An electron around a charged core in a ring with a magnetic field and Robin walls: local-energy bounds

In effective atomic units, H = ½(−i∇ + A)² − 1/r acts in the 2D continuum region 1 < r < 2, with ∂ψ/∂r = 2ψ at r = 1 and ∂ψ/∂r = −½ψ at r = 2. The vector potential A_φ = 2r describes a uniform field B = 4. States go as e^(imφ). Bound E, the lowest level with m = 0, from both sides. Levels are counted within that sector.

Bounds, including intermediate ones, are rounded outwards (lower ones down, upper ones up). Gaps and shortfalls come from the printed numbers.

Here ½(m/r + A_φ)² = 2r². Since −1/r + 2r² ≥ 1, and the lowest level without it is at least 0.7746, E ≥ 1.774.

Put r = 1 + x and write the radial function as f(x). On 0 < x < 1,
  Hf = [−(1 + x)f″ − f′ + (2 + 12x + 12x² + 4x³)f]/(2 + 2x).
The boundary conditions are f′(0) = 2f(0) and f′(1) = −½f(1). If f > 0 inside, E lies between the extremes of the local energy e = Hf/f (Barta).

For f = a₀ + a₁x + a₂x² that means 2a₀ − a₁ = 0 and a₀ + 3a₁ + 5a₂ = 0, so f = 5 + 10x − 7x². Then e = (7 + 54x + 83x² + 28x³ − 22x⁴ − 14x⁵)/(5 + 15x + 3x² − 7x³), which is least at x = 0 and greatest at x = 1, so 1.4 ≤ E ≤ 8.5.

Degree 3 allows:
  f = 5 + 10x − 21x² + 10x³,
  f′ = 10 − 42x + 30x²,
  f″ = −42 + 60x,
  e = (21 + 52x + 24x² − 46x³ − 46x⁴ + 18x⁵ + 20x⁶)/(5 + 15x − 11x² − 11x³ + 10x⁴).
Expand both polynomials in x^j(1 − x)^(6 − j):
j | numerator | denominator | ratio
0 | 21 | 5 | 4.20
1 | 178 | 45 | 3.96
2 | 599 | 139 | 4.31
3 | 990 | 195 | 5.08
4 | 795 | 136 | 5.85
5 | 270 | 48 | 5.63
6 | 43 | 8 | 5.38
The denominators are positive, so f has no other zero and e is a weighted mean of the ratios. Rows 1 and 4, rounded outwards, prove 3.95 ≤ E ≤ 5.85. Subdivision sharpens that to 4.12 ≤ E ≤ 5.55, with e least near x = 0.07.

Degree 6 does better:
  f = 19 + 38x − 93x² + 21x³ + 73x⁴ − 63x⁵ + 17x⁶,
  f′ = 38 − 186x + 63x² + 292x³ − 315x⁴ + 102x⁵,
  f″ = −186 + 126x + 876x² − 1260x³ + 510x⁴,
  e = (186 + 550x − 567x² − 450x³ + 499x⁴ + 18x⁵ + 238x⁶ − 260x⁷ − 48x⁸ + 68x⁹)/(38 + 114x − 110x² − 144x³ + 188x⁴ + 20x⁵ − 92x⁶ + 34x⁷).
Expand both polynomials in x^j(1 − x)^(9 − j):
j | numerator | denominator | ratio
0 | 186 | 38 | 4.8947
1 | 2224 | 456 | 4.8772
2 | 10529 | 2170 | 4.8521
3 | 26605 | 5470 | 4.8638
4 | 40128 | 8186 | 4.9020
5 | 37854 | 7718 | 4.9046
6 | 22879 | 4714 | 4.8534
7 | 8991 | 1848 | 4.8653
8 | 2118 | 432 | 4.9028
9 | 234 | 48 | 4.8750
Rows 2 and 5, rounded outwards, prove 4.8520 ≤ E ≤ 4.9047. Subdivision sharpens that to 4.8701 ≤ E ≤ 4.8948, with e least near x = 0.21.

The next level in the sector is Δ ≈ 6.37 higher. Polynomials fitted to flatten e about a numerical solution's energy, checked exactly, give:
degree | lower | upper | gap/Δ | seconds
4 | 4.65 | 5.21 | 0.088 | 0.008
6 | 4.8733 | 4.8829 | 0.0015 | 0.009
8 | 4.8775 | 4.8788 | 2.0e-4 | 0.02
10 | 4.878139 | 4.878161 | 3.5e-6 | 0.02
13 | 4.878149954 | 4.878149967 | 2.0e-9 | 0.03

At E ≈ 4.878 the eigenfunction's series begins 1 + 2x − 4.88x² + 1.04x³ + 3.75x⁴ − 2.55x⁵, and f/19 begins 1 + 2x − 4.89x² + 1.11x³ + 3.84x⁴ − 3.32x⁵. The printed f of degree 6 has ⟨r⟩ ≈ 1.451, against 1.450 for the eigenfunction (both uncertified). Its bounds are 0.0039 Δ apart, while its mean energy is only 1.2e-7 Δ above E (from unrounded values). The comparison bound falls short of the best upper bound by 0.49 Δ (potential's minimum).

Local-energy bounds on the lowest level at five values of m:
m | lower | upper
1 | 7.1387 | 7.1388
0 | 4.8781 | 4.8782
−1 | 3.1387 | 3.1388
−2 | 1.9056 | 1.9057
−3 | 1.1349 | 1.1350
So E lies above the lowest levels of m = −1, −2 and −3, and below every level of m = 1.